A donor in a flat parabolic dot

The confinement has ω_x = 2 and ω_y = 4. In effective atomic units and without spin, H = ½p² + 2x² + 8y² − 1/r. Enclose E, the lowest level with even parity under x → −x and odd parity under y → −y, in the 2D continuum.

Bounds, including intermediate ones, are rounded outwards (lower ones down, upper ones up). Gaps and percentages come from the printed numbers.

Expanded, H = H₀ − 1/r with H₀ = ½p² + 2x² + 8y². Its normal modes have Ω = 2 along x; Ω = 4 along y, with one quantum of 4 for the odd parity. So its spectrum in the sector starts at E₀ = 7.

Dropping the harmonic terms leaves the Coulomb level n = 3/2, so E ≥ −2/9. Giving 0.115p² to the attraction puts its level n = 3/2 at −(2/9)/0.23. Then H₀ − 0.115p² starts at 7·√0.77 ≥ 6.142. Together, E ≥ 5.175. From above, the trial function r e^(−λr) with n, abs(m) = 3/2, 1 has ⟨H⟩ = 0.5λ² − (2/3)λ + 32.5/λ², and λ = 3 gives E ≤ 6.112.

To prove E ≥ ε, show that H − ε has no negative eigenvalue. For a share t of the kinetic energy, write H − ε = [t(p² + λ²)/2 − 1/r] + W. The bracket is diagonal in the Sturmians, which are Coulomb functions with the common exponent λ and ⟨1/r⟩ = 1. Its entries are tλn − 1, with n = radial nodes + |m| + ½, so only the first few are negative. If W ≥ 0, then W ≥ WP(PWP)⁻¹PW for any projector P (Aronszajn), and with P on a few Sturmians that leaves a finite matrix. For one function φ, with w = ⟨s, Wφ⟩ on each Sturmian s, the determinant changes sign, so that one negative eigenvalue is lifted, if ⟨φ, Wφ⟩ + Σw²/(tλn − 1) < 0. Sturmians left out of a table have w = 0.

Take t = 0.175, λ = 3.5 and ε = 5.286. Then H₀ − 0.0875p² starts at 7·√0.825 ≥ 6.3580. That is at least ε + tλ²/2 = 6.357875, so W ≥ 0. For the single Sturmian φ with n, abs(m) = 3/2, 1,
  Wφ = [4.33125/r − 11.411 + 2x² + 8y²]φ.
The table has each operator's element between s and φ at λ = 1. By scaling, w is their sum with the weights −11.411/3.5 ≈ −3.2603, 2/3.5³ ≈ 0.046647 and 8/3.5³ ≈ 0.18659, plus 4.33125 for s = φ.
s (n, abs(m)) | overlap | x² | y² | w | tλn − 1 | w²/(tλn − 1)
3/2, 1 | 3/2 | 15/8 | 45/8 | 0.5778 | −0.08125 | −4.109
5/2, 1 | −√3/2 | −15√3/8 | −45√3/8 | 0.8541 | 0.53125 | 1.373
7/2, 1 | 0 | 15√6/16 | 45√6/16 | 1.393 | 1.14375 | 1.697
7/2, 3 | 0 | 21√10/16 | −21√10/16 | −0.5808 | 1.14375 | 0.2949
9/2, 1 | 0 | −3√10/16 | −9√10/16 | −0.3596 | 1.75625 | 0.07363
9/2, 3 | 0 | −3√70/16 | 3√70/16 | 0.2195 | 1.75625 | 0.02743
The last column and ⟨φ, Wφ⟩ = 0.5778 add up to −0.065 < 0. That lifts the bracket's only negative entry, so E ≥ 5.286.

Now P takes all Sturmians with n ≤ N. The upper bound is Rayleigh–Ritz's in the same shells, with its own λ, and both are checked in interval arithmetic.
N | functions | λ | t | lower | upper | gap/binding | seconds, given λ
3/2 | 1 | 3.5 | 0.175 | 5.286 | 6.12 | 0.49 | 0.02
5/2 | 2 | 5 | 0.1056 | 5.298 | 5.59 | 0.17 | 0.02
7/2 | 4 | 4 | 0.1453 | 5.3090 | 5.392 | 0.049 | 0.03
11/2 | 9 | 4 | 0.145 | 5.3117 | 5.3202 | 0.0050 | 0.02
15/2 | 16 | 6 | 0.0782 | 5.31312 | 5.31366 | 3.2e-4 | 0.02
21/2 | 30 | 6 | 0.07819 | 5.313244 | 5.3132828 | 2.3e-5 | 0.03
29/2 | 56 | 8 | 0.047 | 5.31327536 | 5.31327570 | 2.0e-7 | 0.01
The binding energy obeys 1.68672430 ≤ E₀ − E ≤ 1.68672464, and relative gaps use its lower end. The earlier lower bounds fall short of the best upper one by 328% (free atom), 8.2% (shared kinetic energy) and 1.6% (one-function projection).

Keeping only the lowest angular momenta, at N = 21/2 and the same λ, with t searched afresh:
max abs(m) | its weight in ψ at N = 29/2 (uncertified) | lower | upper
1 | 0.9742 | 5.308 | 5.46
3 | 0.0251 | 5.31312 | 5.3209
5 | 6.8e-4 | 5.313232 | 5.31361
7 | 1.9e-5 | 5.313242 | 5.313294

The best Ritz function's moments (uncertified), with the first trial's in brackets, are ⟨1/r⟩ ≈ 1.77 (2.00), ⟨x²⟩ ≈ 0.194 (0.139) and ⟨y²⟩ ≈ 0.339 (0.417).

Varying a factor on the confining frequencies:
factor | E₀ | binding at least | at most
0.3 | 2.1 | 0.9634 | 0.9635
0.7 | 4.9 | 1.4250 | 1.4251
1 | 7 | 1.6867 | 1.6868
1.4 | 9.8 | 1.9804 | 1.9807

The sector's lowest level of H + gy² is concave in g, and its slope is the mean ⟨y²⟩. So the chords between lower bounds at ±g and E ≤ 5.31327570 enclose that mean.
g | lower at g | lower at −g | mean ≥ | ≤
0.6 | 5.51317976 | 5.10631293 | 0.333 | 0.345
0.06 | 5.33357095 | 5.29290930 | 0.3382 | 0.3395
0.006 | 5.31530807 | 5.31124193 | 0.33872 | 0.33897